TM gap above band 5 of a square photonic crystal of square rods, with plane group p4

Light in the plane of an infinite crystal obeys −∇²E = (2πν)² εE, for the field perpendicular to the plane, where ν is 1 over the vacuum wavelength. The cell is spanned by perpendicular vectors of length 1. With centres in fractional coordinates, ε = 12 in a square of side 0.14 (parallel to the axes) centred at (0, 0); ε = 12 in squares of side 0.12 (parallel to the axes) centred at (0.15, 0.65), (0.35, 0.15), (0.65, 0.85) and (0.85, 0.35); and ε = 1 elsewhere. Bound max ν₅(k) and min ν₆(k) over the Brillouin zone.

Bounds, including that on |k|, are rounded outwards (lower ones down, upper ones up). So are the percentages that bound gap/midgap, which come from the printed bounds on ν.

Wave vectors are listed in the reciprocal basis, so exp(2πi G·r) is periodic for integers G = (h, j), and |G|² = h² + j². The squares fill f = 0.14² ≈ 0.01960 and 4×0.12² ≈ 0.05760 of the cell. So ε has mean 1.849 and Fourier coefficients 11 × Σ f F S, where F is the product of sin x/x at x = π × side × each Cartesian component of G, and S is the mean of exp(−2πi G·r) over the centres. These are the first few, with each entry calculated from unrounded values:

G | G² | F | S | coefficient
(1, 0) | 1 | 0.968, 0.976 | 1, 0 | 0.209
(1, 1) | 2 | 0.937, 0.954 | 1, −0.345 | −0.007
(2, 0) | 4 | 0.876, 0.908 | 1, −0.309 | 0.011
(2, 1) | 5 | 0.848, 0.887 | 1, 0.769 | 0.615
(1, 2) | 5 | 0.848, 0.887 | 1, −0.769 | −0.249
(2, 2) | 8 | 0.767, 0.824 | 1, 0.095 | 0.215
(3, 0) | 9 | 0.734, 0.800 | 1, 0 | 0.158

Write [g] for a function's matrix in the kept plane waves. Ritz's method, with [ε], gives upper bounds. By Cauchy–Schwarz, multiplication by a positive g is at least the operator that is [1/g]⁻¹ on those waves and 0 on the rest. Apply that to g = c − ε, with a constant c > 12. The omitted waves then decouple and see ε = c. So replacing [ε] by c − [1/g]⁻¹ gives lower bounds, so long as each omitted wave has |k + G|² ≥ cν².

Symmetry and time reversal leave 1/4 of the zone, a triangle with corners Γ = (0, 0), M = (1/2, 1/2) and M′ = (1/2, −1/2). There |k| ≤ 0.7072, so c = (least omitted |G| − 0.7072)²/1.11², rounded down, serves up to ν = 1.11. Where a coarse search puts the edges:

waves | next G² | c | ν₅ at M | ν₆ at (1/2, −1/4) | time
13 | 5 | 1.89 | ≤ 0.893, no lower bound | ≤ 1.073, no lower bound | 4 ms
45 | 16 | 8.8 | ≤ 0.762, no lower bound | ≤ 1.017, no lower bound | 6 ms
137 | 45 | 29.2 | [0.706, 0.731] | [0.976, 0.993] | 39 ms
349 | 113 | 79.9 | [0.7230, 0.7282] | [0.9864, 0.9892] | 0.3 s

With 349 waves, the symmetry points and corners have:

k | vacuum ν² | ν₅ | ν₆
Γ | 0, 1 (×4), 2 (×4) | [0.630, 0.635] | [1.034, 1.038]
X = (1/2, 0) | 1/4 (×2), 5/4 (×4) | [0.683, 0.689] | [0.987, 0.990]
M | 1/2 (×4), 5/2 (×8) | [0.723, 0.729] | [0.985, 0.989]

The quadratic form is convex in k. So on a triangle, the top Ritz value in the centre's five lowest states is greatest at a corner, and bounds ν₅ from above. Five triangles give ν₅ ≤ 0.7498:

corners | its ν there
Γ, (1/4, 1/4), (1/2, 0) | 0.6867, 0.7160, 0.7139
Γ, (1/2, 0), (1/4, −1/4) | 0.6723, 0.7223, 0.7080
(1/4, −1/4), (1/2, 0), M′ | 0.7136, 0.7177, 0.7498
(1/4, 1/4), (1/2, 1/4), (1/2, 0) | 0.7107, 0.7205, 0.7017
(1/4, 1/4), M, (1/2, 1/4) | 0.7126, 0.7406, 0.7190

For ν₆, take the lower-bound form, replace it by its tangent in k at the centre, and add a large penalty, of rank five, on its own five lowest states there. The least eigenvalue is then at most ν₆², and concave in k, so it's least at a corner. Five triangles give ν₆ ≥ 0.9419:

corners | its ν there
Γ, (1/4, 1/4), (1/2, 0) | 0.9976, 0.9788, 0.9419
Γ, (1/2, 0), (1/4, −1/4) | 0.9991, 0.9532, 0.9774
(1/4, −1/4), (1/2, 0), M′ | 0.9812, 0.9435, 0.9474
(1/4, 1/4), (1/2, 1/4), (1/2, 0) | 0.9765, 0.9789, 0.9579
(1/4, 1/4), M, (1/2, 1/4) | 0.9750, 0.9684, 0.9786

Now bisect the worst cell repeatedly, each half keeping its parent's bound if that is better.

triangles | max ν₅ ≤ | min ν₆ ≥ | gap/midgap ≥ | time
1 + 1 | 0.8501 | 0.7645 | not proved | 0.1 s
5 + 5 | 0.7498 | 0.9419 | 22.7% | 0.6 s
20 + 20 | 0.7282 | 0.9766 | 29.1% | 2.4 s
20 + 80 | 0.7282 | 0.9850 | 29.9% | 8.4 s
20 + 240 | 0.7282 | 0.9859 | 30.0% | 21 s

So 0.7282 < ν < 0.9859 has no TM mode. Conversely ν₅ ≥ 0.7230 at M and ν₆ ≤ 0.9889 there too, which encloses both edges and limits the ratio to 31.1%. Before rounding, the cutoff's uncertainty in those two levels makes up nearly all of the enclosures' combined width. Those two Ritz states hold 90% and 38% of their electric energy where ε = 12.

TE modes fill this gap: band 4 runs from below 0.663 at M to above 0.98 at X = (1/2, 0) and band 5 runs from below 0.935 at Γ to above 1.109 at M.

With 145 waves and other sizes:

side | max ν₅ | min ν₆
0.11, 0.09 | [0.795, 0.857] | [1.018, 1.071]
0.13, 0.11 | [0.724, 0.766] | [0.981, 1.013]
0.15, 0.13 | [0.667, 0.700] | [0.944, 0.974]
0.17, 0.15 | [0.621, 0.650] | [0.892, 0.930]

Raising ε anywhere lowers every frequency, so 0.857 < ν < 0.892 stays free of TM modes even if each side errs independently by up to 0.03.